Stark shift of iodoethylene at 10 kV/cm

Treat iodoethylene (SMILES C=CI) as a rigid rotor with principal axes a, b and c, ignoring nuclear spin. Its calculated dipole (B3LYP/def2-SVPD) is 1.3 D along the a axis and 0.18 D along the b axis. With no angular momentum about the field, a state is a function of the field's direction n = (x, y, z) in the frame (a, b, c). In GHz, with its rounded rotational constants, a coupling of 0.5034 per D·kV/cm and L = −i n×∇ on the unit sphere,

H = 53.3 L_x² + 3.17 L_y² + 2.99 L_z² − 6.54x − 0.91y.

Bound its lowest eigenvalue E, and how well 10 kV/cm orients the dipole. All claims are about this model, not about experiment.

Bounds, including derived ones and any figure marked "at least", are rounded outwards (lower ones down, upper ones up), and the field term's minimum is rounded down. Gaps and percentages come from the printed bounds.

The field term alone gives E ≥ −6.60301. To use the kinetic energy, take Barta's bound E ≥ min Hψ/ψ with ψ = exp(k·n). The linear part of this local energy is (6.16k_x − 6.54)x + (56.29k_y − 0.91)y, when k_z = 0, and the rest is −53.3(n×k)_x² − 3.17(n×k)_y² − 2.99(n×k)_z². Cancelling the linear part, with k ≈ (1.06, 0.0162, 0), proves E ≥ −3.59. The better choice k = (0.75, 0.015, 0) has

Hψ/ψ ≈ −1.92x − 0.0657y − 0.0007x² + 0.0673xy − 1.6819y² − 1.7951z².

Add 1.796(x² + y² + z² − 1), which is zero, and complete the squares:

1.795(x + 0.01874y − 0.5347)² + 0.1135(y − 0.1307)² + 0.0008825z² − 2.3113.

Done in exact fractions, this gives E ≥ −2.312.

From above, k = (0.88, 0.02, 0) has |⟨n⟩| = coth 2|k| − 1/(2|k|) = 0.492912, with |k| = 0.880227, and energy (0.492912/0.880227)(3.08·0.88² + 28.145·0.02² − 6.54·0.88 − 0.91·0.02). Hence E ≤ −1.891.

For a convergent ladder, keep the spherical harmonics up to J, and within the rest replace the field term by its minimum, about −6.60301. That lowers H and leaves only shell J + 1 coupled; higher shells lie above 2.99(J + 2)(J + 3) − 6.60301. At J = 0 the coupled levels solve E = −6.54²/[3(−0.443 − E)] − 0.91²/[3(49.687 − E)], the rest of shell 1 lies at 49.867, and the bound is the least of all these.

J | lower | Ritz (upper) | gap/|E| | time
0 | −4.1 | 0 | 215% | 4 ms
1 | −1.96 | −1.79 | 8.9% | 4 ms
2 | −1.9067 | −1.9047 | 0.10% | 4 ms
3 | −1.9063754 | −1.9063674 | 0.00042% | 5 ms
4 | −1.9063746 | −1.9063744 | 1.0×10⁻⁵% | 5 ms

So the exponentials miss E by 21% from below and 0.81% from above, and the ladder passes them at J = 1 and J = 2. Second-order perturbation theory, −(6.54²/6.16 + 0.91²/56.29)/3 = −2.319, is too low by at least 0.41. Harmonic libration about the field, with quanta 6.284 and 7.378, gives half their sum less 6.60301, or 0.228, too high by at least 2.1. Taken alone, the dipole along a gives [−1.9023, −1.9022] and the dipole along b gives [−0.0049037, −0.0049036]; their sum is too low by at least 0.00072.

E is concave in the field, and its slope against the relative field is −√(6.54² + 0.91²)⟨cos⟩, for the angle between dipole and field. At 9.9 and 10.1 kV/cm it is at least −1.87391 and −1.93902, against at most −1.90637 midway. So (−1.87391 + 1.90637)/0.01 ≤ √(6.54² + 0.91²)⟨cos⟩ ≤ (−1.90637 + 1.93902)/0.01, and for iodoethylene ⟨cos⟩ lies in [0.4915, 0.4945]. The last Ritz state has ⟨n⟩ = (0.497, 0.009, 0), uncertified, for a dipole along (0.99, 0.138, 0). The next eigenvalue of this H, 6.16 above E without a field, lies in [7.119548, 7.119550] by the last row's matrices, which is 9.02592 to 9.02593 above it.

Gaps and ratios use the printed bounds unless stated. Intermediate decimals and uncertified values are each rounded from full precision. The comparisons with E use the table's best bounds, which are tighter than the worked exponentials'.